Two qubits with Heisenberg exchange, and one mode with longitudinal coupling

With Pauli matrices X, Y, Z and an untruncated oscillator a, in units of a's quantum,
H = 0.5(Z₁ + Z₂) + X₁X₂ + Y₁Y₂ + Z₁Z₂ + a†a + 0.5Z₁(a + a†).
Bound the ground energy E from below, by sums of squares and by constraints on the ground state's moments.

Bounds are rounded outwards (lower ones down, upper ones up). Gaps and percentages come from the printed numbers, unless stated otherwise.

H is real and commutes with Z₁Z₂. A Ritz state with up to 6 quanta gives E ≤ −3.05214148, which is S ≈ 0.0521 below the uncoupled level at −3.000. Dropping the square A†A with A = 0.5Z₁ + a leaves −0.25 + 0.5(Z₁ + Z₂) + X₁X₂ + Y₁Y₂ + Z₁Z₂, so E ≥ −3.2500, a gap of 3.8 S.

Any other squares A†A may be dropped too, if what remains acts on the qubits alone. Letting A combine a, a† and qubit operators of the same symmetry gives −3.05310, closing 99.5% of that gap. Further terms in A, the best pair first, with the runners-up in brackets:
X₁X₂a and X₁X₂a†: −3.052177, 99.98% closed (in their place, the pair with Y₁Y₂a would reach about −3.052177 and that with Z₁a −3.053099).

Pruned and rounded, such a certificate is H = R + Σ Qᵢⱼvᵢ†vⱼ, with Q positive semidefinite and given by its lower triangle:
v = (Z₁, Z₂, iX₁Y₂, iY₁X₂, a, a†, X₁X₂a),
Q = [0.552; −0.018, 0.421; −0.264, 0.212, 0.45; 0.288, −0.236, −0.015, 0.526; 0.198, 0.047, −0.049, 0.05, 0.481; 0.105, −0.094, −0.099, 0.099, 0, 0.043; −0.049, 0.05, −0.047, −0.197, 0, 0, 0.476].
Expanding reproduces H's terms with oscillators, here up to adjoints:
Z₁a: 0.198 + 0.105 + 0.197 = 0.5
a†a: 0.481 + 0.043 + 0.476 = 1
Z₂a: 0.047 − 0.094 + 0.047 = 0
iX₁Y₂a: 0.05 + 0.049 − 0.099 = 0
iY₁X₂a: −0.049 − 0.05 + 0.099 = 0
What remains is R = −1.992 + 0.5(Z₁ + Z₂) + 1.066Z₁Z₂, whose lowest eigenvalue gives E ≥ −3.058. This short version closes 97% of the first gap.

Allowing every A that is linear in the oscillator is the same as minimizing ⟨H⟩ over moments of degree 2 with all ⟨A†A⟩ ≥ 0, and gives −3.052177. An eigenstate also has ⟨[H, O]⟩ = 0, which that optimum violates. Of the most violated cases, these four gain most, with shares from unrounded bounds:
[H, Z₁a] = −0.5 − Z₁a + 2i(X₁Y₂a − Y₁X₂a) has the mean 4.7e-4. Imposed alone, it closes under 1% of what is left.
[H, Z₂a] = −0.5Z₁Z₂ − Z₂a − 2i(X₁Y₂a − Y₁X₂a) has the mean −4.7e-4. Imposed alone, it closes under 1% of what is left.
[H, iX₁Y₂a] = −0.5Y₁Y₂ + 2(Z₁a − Z₂a) + X₁X₂a − Y₁Y₂a − iX₁Y₂a − Y₁Y₂a² − Y₁Y₂a†a has the mean 4.5e-4. Imposed alone, it closes under 1% of what is left.
[H, iY₁X₂a] = 0.5X₁X₂ − 2(Z₁a − Z₂a) + X₁X₂a − Y₁Y₂a − iY₁X₂a + X₁X₂a² + X₁X₂a†a has the mean −4.5e-4. Imposed alone, it closes under 1% of what is left.
A ground state has ⟨O†[H, O]⟩ ≥ 0 as well, since O cannot lower its energy. One case limits the fourth moment:
O = a²: ⟨Z₁a†²a + 2a†²a²⟩ ≤ 0.

In the table O runs over the products whose commutator fits the degree, and ⟨Oᵢ†[H, Oⱼ]⟩ is a positive matrix.
constraints | moments | lower bound | gap/S | time
degree 2: squares | 27 | −3.052177 | 6.8e-4 | 10 ms
and [H, O] | 27 | −3.052157 | 3.0e-4 | 10 ms
and O†[H, O] | 27 | −3.052157 | 3.0e-4 | 30 ms
degree 4: squares alone | 65 | −3.052177 | 6.8e-4 | 40 ms
and O†[H, O] for O = a² | 65 | −3.05214152 | 7.7e-7 | 30 ms
and [H, O] | 65 | −3.05214151 | 5.8e-7 | 30 ms
and O†[H, O] | 65 | −3.05214149* | 1.9e-7 | 80 ms
*Proved, but the solver was too inaccurate to tell whether these constraints give more.
Squares of degree 4 alone gain nothing, as their quartic terms cannot cancel. The solver's residuals are bounded with the ground state's ‖aᵏψ‖ ≤ 0.5ᵏ, which follows from taking those powers for O. Maximizing ⟨H⟩ under the last row's constraints gives E ≤ −3.0521414 with no trial state.

With ⟨H⟩ held below the Ritz bound, the sixth row encloses these moments of the equal mixture of ground states:
moment | first row's optimum (uncertified) | proved
⟨Z₁⟩ | within 1e-4 of 0 | [−0.0001, 0.0001]
⟨Z₂⟩ | within 1e-4 of 0 | [−0.0001, 0.0001]
⟨X₁X₂⟩ | −0.978 | [−0.9785, −0.9784]
⟨Y₁Y₂⟩ | −0.978 | [−0.9785, −0.9784]
⟨Z₁Z₂⟩ | −1.000 | [−1.0000, −0.9999]
⟨Z₁a⟩ | −0.109 | [−0.1089, −0.1088]
⟨a²⟩ | 0.055 | [0.0544, 0.0545]
⟨a†a⟩ | 0.014 | [0.0136, 0.0137]